The occupation of 14a′ in cyclobutanone from energy bounds alone

Cyclobutanone, C₄H₆O, has the SMILES O=C1CCC1, whose order numbers its heavy atoms. The conformer taken has these (x, y, z) in Å and their images under x → −x: O1 (0, 0, −2.36), C2 (0, 0.05, −1.16), C3 (−1.11, 0.06, −0.09), C4 (0, −0.17, 0.98), H on C3 (−1.88, −0.71, −0.21), H on C3 (−1.60, 1.03, −0.03), H on C4 (0, 0.54, 1.82), H on C4 (0, −1.18, 1.38). Ĥ is the Coulomb Hamiltonian of 28 electrons (10 more are frozen) in 15 orbitals: 5a′² 6a′² 2a″² 7a′² 8a′² 9a′² 10a′² 3a″² 4a″² 11a′² 12a′² 5a″² 13a′² 6a″² of Hartree–Fock (RHF) in cc-pVDZ, and the lowest of the 12 virtual combinations closest to the STO-3G space. Its rounded integrals define a finite-basis problem, not the continuum one. Energies are in mEh, with totals counted from E(RHF) = −229.813 Eh. The Fock levels are 5a′ −1392 (66% on O1), 6a′ −1134 (24% on C4), 2a″ −933 (30% on H), 7a′ −866 (35% on C4), 8a′ −727 (31% on H), 9a′ −665 (35% on O1), 10a′ −661, 3a″ −613 (40% on O1), 4a″ −564 (47% on H), 11a′ −539 (29% on O1), 12a′ −504 (32% on C4), 5a″ −485 (37% on C4), 13a′ −477 (35% on O1), 6a″ −393 (49% on O1) and 14a′ 238 (58% on C2). Percentages are uncertified weights of orbitals on atoms (all H together) and, below, of vectors in excitations i → a of the RHF determinant (only the largest are listed).

ψ is the lowest of 70 ¹A′ states (in Cs), and A is the occupation of 14a′, the number of electrons in that orbital. Operators are projected on these states. Enclose ⟨A⟩ in ψ from the concavity of the lowest energy of Ĥ + λA, using a sharp floor under the second level and these trial states, found anew at each λ in fixed orbitals: Ritz vectors in the Hartree–Fock determinant's Krylov spaces. Bounds are rounded outwards. Widths are taken from the printed bounds; other table entries, intermediate steps and diagnostics use unrounded values.

As exceptions, the worked example's bounds on ⟨A⟩, its δ, each λ* and ratios quoted in the text come from the printed numbers. The Ritz bound U is rounded up, and Temple's L down.

The RHF value is 0. A's spectrum lies between A₋ = 0 and A₊ = 2. With ψ as a trial state, the lowest ¹A′ level of Ĥ + λA obeys E₀(λ) ≤ E₀(0) + λ⟨A⟩. So ⟨A⟩ is enclosed by a Ritz bound U ≥ E₀(0) and Temple's L = E − σ²/(β − E) ≤ E₀(±λ), where E and σ are a trial state's mean energy and spread. β is the second level (at λ = 0, 56% 12a′ → 14a′) rounded down, and is proved by an untimed Cholesky factorization after lifting the lowest state. λ is in mEh.

Krylov 4 (4 functions) has U = −25.285. At λ = 50, L = −22.9426 − 11.539²/(427 + 22.9426) ≈ −23.239, so ⟨A⟩ ≥ (−23.239 + 25.285)/50 ≈ 0.040. At λ = −50, L = −28.1798 − 15.693²/(323 + 28.1798) ≈ −28.882, so ⟨A⟩ ≤ (−25.285 + 28.882)/50 ≈ 0.072.
λ | E | σ | β | L | ⟨A⟩
−200 | −43.148 | 28.7 | 127 | −47.981 | ≤ 0.114
−100 | −31.848 | 18.8 | 270 | −33.015 | ≤ 0.078
−50 | −28.180 | 15.7 | 323 | −28.882 | ≤ 0.072
−20 | −26.366 | 14.2 | 354 | −26.898 | ≤ 0.081
−10 | −25.814 | 13.8 | 364 | −26.302 | ≤ 0.102
0 | −25.285 | 13.4 | 375 | −25.731 | –
10 | −24.778 | 13.0 | 385 | −25.188 | ≥ 0.009
20 | −24.291 | 12.6 | 396 | −24.668 | ≥ 0.030
50 | −22.943 | 11.5 | 427 | −23.239 | ≥ 0.040
100 | −21.008 | 10.1 | 478 | −21.212 | ≥ 0.040
200 | −17.996 | 7.96 | 581 | −18.102 | ≥ 0.035

Summed over excited states, the uncertified curvature −E₀″(0) is χ = 2×0.119²/487 (82% 13a′ → 14a′) + 2×0.0939²/909 (53% 3a″ 6a″ → 14a′²) + 2×0.203²/989 (40% 11a′² → 14a′²) + 2×0.106²/1009 (46% 3a″² → 14a′²) + … ≈ 0.000232. If the uncertainty δ = U − L(0) = 0.446 and χ stayed constant, ±λ would give a width of 2δ/λ + χλ, which is least, 0.029, at λ* = √(0.892/0.000232) ≈ 62. Of the actual 0.032, rounding aside, about 39% comes from the errors of L, 38% from curvature and the rest from the error of U. Upper bounds E cannot replace L: doing so at λ = ±5 would claim [0.05125, 0.05234], and miss the true 0.05320.

For each trial space, trying round λ in a range set by λ*, the excitation gap and A's spread, and with the width in units of 0.0532, the distance from RHF's 0 to the uncertified true 0.0532:
trial | dimension | ms each | δ | λ* | best λ tried | lower | upper | width
RHF | 1 | <0.1 | 71 | 780 | 1000, −100 | A₋ | 1.0 | 19
Krylov 2 | 2 | 0.2 | 15 | 360 | 500, −100 | 0.01 | 0.32 | 5.8
Krylov 4 | 4 | 0.3 | 0.45 | 62 | ±50 | 0.040 | 0.072 | 0.60
Krylov 6 | 6 | 0.5 | 0.0054 | 6.8 | ±5 | 0.0515 | 0.0550 | 0.066
Krylov 8 | 8 | 0.6 | 0.00017 | 1.2 | ±1 | 0.05291 | 0.05349 | 0.011

From Krylov 4 to Krylov 8, δ shrinks 2600-fold and the width 55-fold. The largest changes of occupation from RHF are 10a′ −0.003, 11a′ −0.023, 13a′ −0.024 and 14a′ +0.053 (uncertified).

Varying O1–C2 (moving its two sides rigidly), with new orbitals but λ kept near its best value above, Krylov 8 gives:
O1–C2 | RHF value | β − U | δ | λ | lower | upper
1.00 Å | 0 | 529 | 3.2×10⁻⁵ | ±1 | 0.02420 | 0.02435
1.20 Å | 0 | 400 | 0.00017 | ±1 | 0.05291 | 0.05349
1.40 Å | 0 | 298 | 0.00066 | ±2 | 0.0863 | 0.0881
1.60 Å | 0 | 215 | 0.0020 | ±2 | 0.0811 | 0.0844
1.90 Å | 0 | 145 | 0.0016 | ±5 | 0.0172 | 0.0183

So ⟨A⟩ is higher at 1.40 Å than at any other value shown.